Quantum Max Cut on a graph with 6 vertices and 10 edges, with weights

On 6 qubits, hᵢⱼ = (1 − SWAPᵢⱼ)/2 projects on a singlet. Bound the top eigenvalue λ of Σ w hᵢⱼ over the 10 edges:
w = 3 on 3–5
w = 2 on 2–5, 4–5
w = 1 on 1–2, 1–5, 2–3, 2–4, 3–4, 4–6, 5–6

Bounds are rounded outwards (lower ones down, upper ones up). Percentages come from the printed bounds, and the share of λ that the matching achieves is rounded down.

Any state's score bounds λ from below. A maximum cut, {1,3,4,6} | {2,5}, misses 2–5, 3–4, 4–6, and scores 10/2 as a product state. Singlets on the matching 1–2, 3–5, 4–6 leave 1/4 on the other edges, and score 5 + 9/4 = 7.25.

From above, a star of d edges has Σh ≤ (d+1)/2, so the positive parts of 2⟨h⟩ − 1 form a fractional matching. Its dual, yᵢ + yⱼ ≥ w with y = 2 on {3} and 1 on {2,4,5} (0 elsewhere), gives λ ≤ (14 + 5)/2 = 9.5.

Squares of Hermitian operators are nonnegative, and expand by h² = h and {hᵢⱼ, hᵢₖ} = (hᵢⱼ + hᵢₖ − hⱼₖ)/2. Images are under (1 6)(2 4).
  (4 − 3h₁₂ − 2h₂₄ − h₂₅)² = 16 − 10.5h₁₂ − 8h₂₄ − 4.5h₂₅ − 3h₁₄ − 1.5h₁₅ − h₄₅, weight 18, 2 images
  (4 − (h₁₅ + h₂₅ + h₄₅ + h₅₆) − 3h₃₅)² = 16 − 4(h₁₅ + h₂₅ + h₄₅ + h₅₆) − 9h₃₅ − 0.5(h₁₂ + h₁₄ + h₁₆ + h₂₄ + h₂₆ + h₄₆) − 1.5(h₁₃ + h₂₃ + h₃₄ + h₃₆), weight 47
  (3 − 2(h₁₂ + h₁₅ + h₂₅))² = 9 − 6(h₁₂ + h₁₅ + h₂₅), weight 16, 2 images
  (3 − 2(h₂₃ + h₂₅ + h₃₅))² = 9 − 6(h₂₃ + h₂₅ + h₃₅), weight 40, 2 images
The weighted sum is ≥ 0, with constant 2×18×16 + 47×16 + 2×16×9 + 2×40×9 = 2336. Dropping non-edges, each coefficient of −h should reach 311w:
  1–2, 4–6: 18×10.5 + 47×0.5 + 16×6 = 308.5, short by 2.5 each
  1–5, 5–6: 18×1.5 + 47×4 + 16×6 = 311
  2–3, 3–4: 47×1.5 + 40×6 = 310.5, short by 0.5 each
  2–4: 2×18×8 + 47×0.5 = 311.5
  2–5, 4–5: 18×4.5 + 18×1 + 47×4 + 16×6 + 40×6 = 623
  3–5: 47×9 + 2×40×6 = 903, short by 30
Since h ≤ 1, λ ≤ (2336 + 36)/311 < 7.6271.

Diagonalization certifies 7.36602 ≤ λ ≤ 7.36603. Measured from the lower end, the stars are 29% off and these squares 3.5%. At level k of a hierarchy, a semidefinite program finds the best sum of squares of degree-k polynomials in Paulis or swaps:
  Pauli level 1 (9 moments): λ ≤ 8.6484, 17% off
  swap level 1 (34 moments): λ ≤ 7.36603, <0.001% off
  Pauli level 2 (34 moments): λ ≤ 7.36603, <0.001% off
  swap level 2 (43 moments, 0.4 s): λ ≤ 7.36603, <0.001% off

Total spin 3 scores 0. For each lower total spin S, the top eigenvalue, and its bound from swap level 1 with ⟨hS²⟩ = S(S+1)⟨h⟩ imposed:
  S = 2, irrep [5,1], dimension 6 − 1 = 5: x/2 ≈ 5.621, where x² − 14x + 31 = 0; bound 5.622
  S = 1, irrep [4,2], dimension 15 − 6 = 9: x/2 ≈ 6.906, where x⁴ − 40x³ + 585x² − 3704x + 8562 = 0; bound 6.925
  S = 0, irrep [3,3], dimension 20 − 15 = 5: x/2 ≈ 7.366, where x² − 26x + 166 = 0; bound 7.367
Only S = 0 has a bound reaching λ.

By the printed squares alone, the matching achieves 7.25/7.6271 ≥ 95.0% of λ.